Weighted cluster bounds for the infinite-U Hubbard model on the chain at n = 5/8

Spin-½ electrons move on an infinite one-dimensional lattice, and the operators c are projected so that no site is doubly occupied. The bonds are j–(j+1). Each site has two bonds.

  H = −Σ_bonds t T_ij,

with T_ij = Σ_σ (c†_iσ c_jσ + h.c.) and n_i = n_i↑ + n_i↓. Here t = 1. There are n = 5/8 electrons per site, and e is the ground-state energy per site. How well do clusters of 2 to 10 sites bound e from below?

Bounds are rounded outwards (lower ones down, upper ones up). Unless stated otherwise, gaps and percentages come from the printed numbers.

Single bonds. First write H as a sum of two-site operators h.
  1 per cell: h = −T_12. With N = 0 to 2 electrons the lowest levels are 0, −1 and 0.
A bond holds N = 5/4 on average, and the cheapest mixture has N = 1 and 2, with weights 3/4 and 1/4, so e ≥ 3/4 × (−1) + 1/4 × (0) = −0.7500.

Upper bounds come from trial states. Uncorrelated sites, filled at random, have energy 0. A Fermi sea with one fixed spin direction on each site (a net spin of 0.31 per site) gives e ≤ −0.58815. Matrix-product states of bond dimension 16 and 40 give e ≤ −0.58808 and −0.58815, the last with Sᶻ = 5/16 per cell. A gap is the distance from a lower bound to −0.58815, relative to the energy 0.58815 gained over the uncorrelated sites.

Anderson's clusters. Averaging a ground state over the lattice's symmetries keeps its energy and gives equivalent terms equal means. So if a cluster operator h has the same total coefficient, for each type of term, as one cell of H − μ Σ n_i, then e − 0.625μ = ⟨h⟩, which is at least the lowest level λ of h over all sectors of particle number and Sᶻ. Each bound has its own best μ, and a cluster's means refer to a mixture of the lowest states of h with the right density. The table gives the lower bound on e when each total is shared equally, and when the shares are optimized.
row | sites | bonds | largest sector | equal weights | optimized | gap | seconds
(a) | 0 1 2 | 2 | 6 | −0.70711 | −0.68466 | 16% | <0.1
(b) | 0 1 2 3 | 3 | 12 | −0.64236 | −0.62719 | 6.6% | <0.1
(c) | 0 1 2 3 4 | 4 | 30 | −0.65177 | −0.62281 | 5.9% | 0.1
(d) | 0 1 2 3 4 5 | 5 | 90 | −0.63204 | −0.61019 | 3.7% | 0.2
(e) | 0 1 2 3 4 5 6 | 6 | 210 | −0.62339 | −0.60356 | 2.6% | 0.4
(f) | 0 1 2 3 4 5 6 7 | 7 | 560 | −0.63022 | −0.60356 | 2.6% | 0.6
(g) | 0 1 2 3 4 5 6 7 8 | 8 | 1680 | −0.61594 | −0.59800 | 1.7% | 1
(h) | 0 1 2 3 4 5 6 7 8 9 | 9 | 4200 | −0.61493 | −0.59661 | 1.4% | 8
With equal weights (c) and (f) each lose to some smaller cluster. Optimized, (d) with 6 sites beats every equal-weight row.

Number the sites as listed, from 1. Row (a) has bonds 12 23. Its optimized weights, at μ = 0.37, round to
  h = −(T_12 + T_23)/2 − 0.37 n_2.
With 0, 1, 2, … electrons the lowest levels are about 0.00, −0.916, −0.916, −0.37. The proved minimum gives e ≥ −0.91591 + 0.37 × 0.625 = −0.68466.

Row (c) has bonds 12 23 34 45. Its optimized weights, at μ = 1.02, round to
  h = −0.3(T_12 + T_45)/2 − 0.7(T_23 + T_34)/2 − 0.18(n_1 + n_5)/2 − 0.5(n_2 + n_4)/2 − 0.34 n_3.
The levels are about 0.00, −0.81, −1.15, −1.260, −1.260, −1.02. The proved minimum gives e ≥ −1.26031 + 1.02 × 0.625 = −0.62281.

Row (d) has bonds 12 23 34 45 56. Its optimized weights, at μ = 0.7, round to
  h = −0.21(T_12 + T_56)/2 − 0.48(T_23 + T_45)/2 − 0.31 T_34 − 0.03(n_1 + n_6)/2 − 0.25(n_2 + n_5)/2 − 0.42(n_3 + n_4)/2.
The levels are about 0.00, −0.64, −0.94, −1.048, −1.048, −0.96, −0.70. The proved minimum gives e ≥ −1.04818 + 0.7 × 0.625 = −0.61068. A separate certificate, not shown, has less rounded coefficients, and its own minimum over all particle numbers gives −0.61019.

Row (g) has bonds 12 23 34 45 56 67 78 89. In its certificate, at μ = 0.75, h is the sum over rows of the coefficient times the average of the operators.
operators | equal share | mean at equal shares (uncertified) | optimized coefficient, rounded
T_ij, total −1:
  T_12, T_89 | 1/4 | 0.69 | −0.08
  T_23, T_78 | 1/4 | 0.62 | −0.2
  T_34, T_67 | 1/4 | 0.54 | −0.32
  T_45, T_56 | 1/4 | 0.62 | −0.4
n_i, total −0.75:
  n_1, n_9 | 2/9 | 0.71 | −0.02
  n_2, n_8 | 2/9 | 0.54 | −0.1
  n_3, n_7 | 2/9 | 0.64 | −0.2
  n_4, n_6 | 2/9 | 0.61 | −0.28
  n_5 | 1/9 | 0.60 | −0.15
The levels are about 0.00, −0.47, −0.77, −0.94, −1.034, −1.067, −1.067, −1.035, −0.94, −0.75. The proved minimum gives e ≥ −1.06702 + 0.75 × 0.625 = −0.59827. A separate certificate with less rounded coefficients gives −0.59800. Equal weights let ⟨n_1⟩ exceed ⟨n_2⟩ by 0.17, and the optimum brings both to about 0.63.

Reweighting (g) gains 0.01794, or 65% of its gap at equal weights. By the unrounded bounds of separate runs, reweighting only n_i gives 33% of that gain and only T_ij gives 19%.

Result: −0.59661 ≤ e ≤ −0.58815, a gap of 1.4%. The lower bound comes from row (h), by a separate certificate that is not shown.